Ising model on the square-kagome lattice, with J₁, J₂, J₃ and J₆

The infinite square-kagome lattice has sites (−1,−1), (1,−1), (−1,1), (1,1) of type A and (3,0), (0,3) of type B, repeated with periods (6,0) and (0,6), with metric R² = x² + y². Each site has a spin σ = ±1, and H = Σ J σᵢσⱼ, counting each pair once, with couplings labelled by symmetry class.

class | R² | example | pairs per site
1 | 4 | (−1,1) to (1,1), A–A | 2/3
2 | 5 | (1,1) to (3,0), A–B | 4/3
3 | 8 | (−1,−1) to (1,1), A–A | 1/3
6 | 18 | (3,0) to (0,3), B–B | 2/3

Bound the ground-state energy per site, E₀, for (J₁, J₂, J₃, J₆) = (3, 3, 2, 1), (5, −3, 4, −1), (3, 3, 2, −2), (3, −1, 1, −1) and (10, −3, 11, 7).

With spatial averages C = ⟨σᵢσⱼ⟩, the energy per site is E = (2/3)J₁C₁ + (4/3)J₂C₂ + (1/3)J₃C₃ + (2/3)J₆C₆. An inequality that holds in every state of a small cluster can be averaged over all the cluster's symmetry images. That makes it a linear constraint on these moments in any configuration, periodic or not. Below, a, b, c, … are the values on a cluster's sites, in order, and brackets give the classes of their pairs. Each step adds a constraint that the last optimum violates, and minimizes E again. The steps were picked from a wider search, with the final certificate known.

For (3, 3, 2, 1), E = 2C₁ + 4C₂ + (2/3)C₃ + (2/3)C₆. Term by term, E ≥ −22/3 at the moments (C₁, C₂, C₃, C₆) = (−1, −1, −1, −1).
On the triangle a (1,−1), b (3,0), c (1,1) [ac in class 1; ab, bc in 2], ⟨(a+b+c)²⟩ = 3 + 2C₁ + 4C₂ ≥ 1, as the sum is odd, so L₁ = 1 + C₁ + 2C₂ ≥ 0. It was −2 at the last optimum; now linear programming gives E ≥ −10/3 at (−1, 0, −1, −1).
On the right triangle a (1,−1), b (−1,1), c (1,1) [ac, bc in 1; ab in 3], (a+b+c)² ≥ 1 gives L₂ = 1 + 2C₁ + C₃ ≥ 0. It was −2, but (0, −1/2, −1, −1) still reaches −10/3.
On (3,0), (1,1), (0,3) [ab, bc in 2; ac in 6], (a+b+c)² ≥ 1 gives L₃ = 1 + 2C₂ + C₆ ≥ 0. It was −1; now E ≥ −8/3 at (0, −1/2, −1, 0).
The certificate is E + 8/3 = (4/3)L₁ + (1/3)L₂ + (2/3)L₃ + (1/3)(1 + C₃), in which no term is negative. From above, a search of periodic cells suggests σ = −1 only where x − 3y ≡ 2, 3, 4 mod 12 (12-site cell). Per cell 4 of 8, 12 of 16, 4 of 4 and 4 of 8 pairs are antiparallel, which matches the optimum, so E₀ = −8/3.
Relative to the ordering energy (a uniformly random configuration’s energy minus this one’s), 8/3, the gap went 175%, 25%, 25%, 0, and dropping one constraint reopens it to 75% (L₁), 25% (L₂) or 25% (L₃). For general couplings the multipliers are (2J₂ − 2J₆)/3 on L₁, (J₁ − J₂ + J₆)/3 on L₂, 2J₆/3 on L₃ and (J₂ + J₃ − J₁ − J₆)/3 on (1 + C₃). Varying J₂ alone, the proof holds for 2 ≤ J₂ ≤ 4. Below 2 the structure is beaten by σ = −1 only where 2x − y ≡ 3 mod 6 (6-site cell), with moments (−1, 0, 1, −1).

For (5, −3, 4, −1), E = (10/3)C₁ − 4C₂ + (4/3)C₃ − (2/3)C₆. With L₁ to L₃, E ≥ −20/3 at (−1, 1, 1, 1).
On the sites of L₁, (a−b+c)² ≥ 1 gives L₄ = 1 + C₁ − 2C₂ ≥ 0. It was −2; now E ≥ −4 at (0, 1/2, −1, 1).
On a (1,−1), b (3,0), c (0,3), d (−1,1) [ab, cd in 2; da in 3; bc in 6], one of a = b, b = c, c = d, d ≠ a must fail. Their failure rates obey 2(1 − C₂)/2 + (1 − C₆)/2 + (1 + C₃)/2 ≥ 1, or L₅ = 2 − 2C₂ + C₃ − C₆ ≥ 0. It was −1; now E ≥ −32/9 at (−1/3, 1/3, −1/3, 1).
On (−3,0), (1,1), (0,3) [bc in 2; ab in a further class 5, with R² = 17; ac in 6], (a+b−c)² ≥ 1 gives 1 − C₂ − C₆ + C₅ ≥ 0. On a (−1,−1), b (1,−1), c (3,0), d (−1,1), e (1,1) [ab, ad, be, de in 1; bc, ce in 2; ae, bd in 3; ac, cd in 5], ⟨(a+b−c+d+e)²⟩ = 5 + 8C₁ − 4C₂ + 4C₃ − 4C₅ ≥ 1, so 1 + 2C₁ − C₂ + C₃ − C₅ ≥ 0. Adding these two cancels C₅ and leaves L₆ = 2 + 2C₁ − 2C₂ + C₃ − C₆ ≥ 0. It was −2/3; now E ≥ −10/3 at (0, 1/2, −1, 0).
The certificate is E + 10/3 = (2/3)L₂ + (4/3)L₄ + (1/3)L₅ + (1/3)L₆. Take σ = −1 only at (−1,1), (1,1), (0,3), (−1,5), (1,5), with periods (6,6), (6,−6) (12-site cell). Per cell 4 of 8, 4 of 16, 4 of 4 and 4 of 8 pairs are antiparallel, which matches the optimum, so E₀ = −10/3.
Relative to the ordering energy, 10/3, the gap went 100%, 20%, 6.7%, 0, and dropping one constraint reopens it to 20% (L₂), 60% (L₄) or 6.7% (L₆). Dropping just L₅ costs nothing. In this structure (3,6) and (3,0) and their periodic copies can each change at no cost, and no two share a term, so the residual entropy is at least (1/6) ln 2 per site.

For (3, 3, 2, −2), E = 2C₁ + 4C₂ + (2/3)C₃ − (4/3)C₆. With L₁ to L₆, E ≥ −4 at (0, −1/2, −1, 1).
On the sites of L₅, one of a ≠ b, b = c, c ≠ d, d ≠ a must fail. Their failure rates obey 2(1 + C₂)/2 + (1 − C₆)/2 + (1 + C₃)/2 ≥ 1, or L₇ = 2 + 2C₂ + C₃ − C₆ ≥ 0. It was −1; now E ≥ −32/9 at (−1/3, −1/3, −1/3, 1).
On (−3,0), (1,1), (0,3) [bc in 2; ab in 5; ac in 6], (b+c−a)² ≥ 1 gives 1 + C₂ − C₆ − C₅ ≥ 0. On a (−1,−1), b (1,−1), c (3,0), d (−1,1), e (1,1) [ab, ad, be, de in 1; bc, ce in 2; ae, bd in 3; ac, cd in 5], ⟨(a+b+c+d+e)²⟩ = 5 + 8C₁ + 4C₂ + 4C₃ + 4C₅ ≥ 1, so 1 + 2C₁ + C₂ + C₃ + C₅ ≥ 0. Adding these two cancels C₅ and leaves L₈ = 2 + 2C₁ + 2C₂ + C₃ − C₆ ≥ 0. It was −2/3; now E ≥ −10/3 at (0, −1/2, 0, 1).
The certificate is E + 10/3 = (4/3)L₁ + (1/3)L₇ + (1/3)L₈ + (2/3)(1 − C₆). Take σ = −1 only where x − y ≡ 3, 4 mod 6 (6-site cell). Per cell 2 of 4, 6 of 8, 1 of 2 and 0 of 4 pairs are antiparallel, which matches the optimum, so E₀ = −10/3.
Relative to the ordering energy, 10/3, the gap went 20%, 6.7%, 0, and dropping one constraint reopens it to 40% (L₁), 20% (L₇) or 6.7% (L₈). For general couplings the multipliers are (2J₂ − J₃)/3 on L₁, (2J₂ + J₃ − 2J₁)/6 on L₇, (2J₁ − 2J₂ + J₃)/6 on L₈ and (−J₃ − 2J₆)/3 on (1 − C₆). Varying J₂ alone, the proof holds for 2 ≤ J₂ ≤ 4. Below 2 the structure is beaten by σ = +1 only where x − y ≡ 1, 2 mod 3 (6-site cell), with moments (−1, 0, 1, 1). Above 4 it is beaten by σ = +1 on type A and σ = −1 on type B, with moments (1, −1, 1, 1).

For (3, −1, 1, −1), E = 2C₁ − (4/3)C₂ + (1/3)C₃ − (2/3)C₆. With L₁ to L₈, E ≥ −7/3 at (−1, 0, 1, 1).
The certificate is E + 7/3 = (1/3)L₂ + (2/3)L₄ + (2/3)(1 + C₁) + (2/3)(1 − C₆). Take σ = +1 only where x − y ≡ 1, 2 mod 3 (6-site cell). Per cell 4 of 4, 4 of 8, 0 of 2 and 0 of 4 pairs are antiparallel, which matches the optimum, so E₀ = −7/3.
As C₃ = 1 + L₂ − 2(1 + C₁), and C₃ ≤ 1 always, any configuration within ε of E₀ has 1 − 3ε ≤ C₃ ≤ 1.

For (10, −3, 11, 7), E = (20/3)C₁ − 4C₂ + (11/3)C₃ + (14/3)C₆. With L₁ to L₈, E ≥ −31/3 at (0, 1/2, −1, −1).
On the sites of L₃, (a−b+c)² ≥ 1 gives L₉ = 1 − 2C₂ + C₆ ≥ 0. It was −1; now E ≥ −25/3 at (0, 0, −1, −1).
The certificate is E + 25/3 = (10/3)L₂ + 2L₉ + (1/3)(1 + C₃) + (8/3)(1 + C₆). Take σ = −1 only where x ≡ 0, 1 mod 6 (6-site cell). Per cell 2 of 4, 4 of 8, 2 of 2 and 4 of 4 pairs are antiparallel, which matches the optimum, so E₀ = −25/3.
Relative to the ordering energy, 25/3, the gap went 24%, 0, and dropping one constraint reopens it to 80% (L₂) or 24% (L₉). As C₁ = (1/2)L₂ − (1/2)(1 + C₃), any configuration within ε of E₀ has −(3/2)ε ≤ C₁ ≤ (3/20)ε.

The searches whose results were kept took 0.3 s.